He⁺ in a spherical cavity with a Robin wall: Temple and Lehmann bounds

In atomic units, H = −½∇² − 2/r acts in the 3D continuum region r < 3, with ∂ψ/∂r = 0.25ψ at r = 3. Enclose E, the lowest level with ℓ = 0. Levels are counted within that sector.

Bounds, including intermediate ones, are rounded outwards (lower ones down, upper ones up). Gaps and percentages come from the printed numbers.

If E < ρ ≤ E₂, the second level, then (H − E)(H − ρ) ≥ 0. That gives Temple's E ≥ ⟨H⟩ − variance/(ρ − ⟨H⟩) whenever ⟨H⟩ < ρ. A polynomial with one node whose local energy Hψ/ψ is proved to exceed −0.87 shows that E₂ does too. Rounding down, take ρ = −0.9.

Put r = 3x and write the radial function as f(x). On 0 < x < 1,
  Hf = [−x f″ − 2f′ − 12f]/(18x).
The measure is x² dx, and f needs f′(1) = (3/4)f(1). The first four basis functions are
  f₁ = 1 + 3x,  Hf₁ = −1/x − 2
  f₂ = 5x − x²,  Hf₂ = −(5/9)/x − 3 + (2/3)x
  f₃ = 9x² − 5x³,  Hf₃ = −3 − (8/3)x + (10/3)x²
  f₄ = 13x³ − 9x⁴,  Hf₄ = −(26/3)x + (4/3)x² + 6x³
i, j | ⟨fᵢ, fⱼ⟩ | ⟨fᵢ, Hfⱼ⟩ | ⟨Hfᵢ, Hfⱼ⟩
1, 1 | 109/30 | −11/3 | 13/3
1, 2 | 71/20 | −211/60 | 73/18
2, 2 | 73/21 | −913/270 | 1546/405
1, 3 | 349/105 | −191/60 | 32/9
2, 3 | 183/56 | −3869/1260 | 2737/810
3, 3 | 781/252 | −391/140 | 2879/945
1, 4 | 517/168 | −601/210 | 142/45
2, 4 | 85/28 | −697/252 | 17107/5670
3, 4 | 209/72 | −211/84 | 2612/945
4, 4 | 1357/495 | −943/420 | 2426/945

Alone, f₁ has ⟨H⟩ = −110/109 ≈ −1.009 and variance 0.1742. Subtracting 0.1742/0.109 ≈ 1.60 gives E ≥ −2.61.
The 2×2 secular equation 6273ε² + 14458ε + 7217 = 0 has roots −1.5737 and −0.73104 (rounded up), so E ≤ −1.5737. Lehmann's vector, which maximizes the Temple bound, is near
  f = 2f₁ − f₂ = 2 + x + x²,
  Hf = −(13/9)/x − 1 − (2/3)x,
with ⟨H⟩ = −301/288 ≈ −1.045 and variance 0.2014. Subtracting 0.2014/0.145 ≈ 1.39 gives E ≥ −2.44.
The 3×3 secular equation 19989ε³ + 34342ε² − 22792ε − 31878 = 0 has roots −1.8720, −0.84916 and 1.0032 (rounded up), so E ≤ −1.8720. Lehmann's vector is near
  f = 2f₂ − f₃ = 10x − 11x² + 5x³,
  Hf = −(10/9)/x − 3 + 4x − (10/3)x²,
with ⟨H⟩ = −15257/14865 ≈ −1.0264 and variance 0.16706. Subtracting 0.16706/0.1264 ≈ 1.32 gives E ≥ −2.35.
The 4×4 secular equation 141939ε⁴ − 324720ε³ − 1291576ε² + 297968ε + 935792 = 0 has roots −1.9854, −0.86589, 0.90589 and 4.2333 (rounded up), so E ≤ −1.9854. Lehmann's vector is near
  f = 7f₁ − 9f₂ + 5f₃ − 2f₄ = 7 − 24x + 54x² − 51x³ + 18x⁴,
  Hf = −2/x − 2 − 2x + 14x² − 12x³,
with ⟨H⟩ = −22847/20206 ≈ −1.131 and variance 0.2589. Subtracting 0.2589/0.231 ≈ 1.12 gives E ≥ −2.26.

More polynomials close the gap, which is given relative to Δ = E₂ − E ≈ 1.14:
functions | Ritz upper | Temple with Ritz's vector | Lehmann lower | gap/Δ | seconds
1 | −1.0 | −2.7 | −2.7 | 1.5 | 0.001
2 | −1.57 | −3.78 | −2.36 | 0.69 | 0.003
3 | −1.87 | −3.41 | −2.31 | 0.39 | 0.003
4 | −1.98 | −2.47 | −2.25 | 0.24 | 0.004
6 | −2.0062 | −2.0140 | −2.0108 | 0.0040 | 0.006
8 | −2.006378 | −2.006404 | −2.006391 | 1.1e-5 | 0.01
11 | −2.00637879223 | −2.00637879289 | −2.00637879248 | 2.2e-10 | 0.03

At ρ = −0.9, raising the lower bound from −2.25 to −2.00637879248 closes 90% of the 4-function gap.

Local-energy bounds on the same level with ∂ψ/∂r = −σψ at r = 3:
σ | lower | upper
0 | −2.0046 | −2.0045
0.3 | −2.0032 | −2.0031
3 | −1.9994 | −1.9993
∞ (ψ = 0) | −1.9972 | −1.9971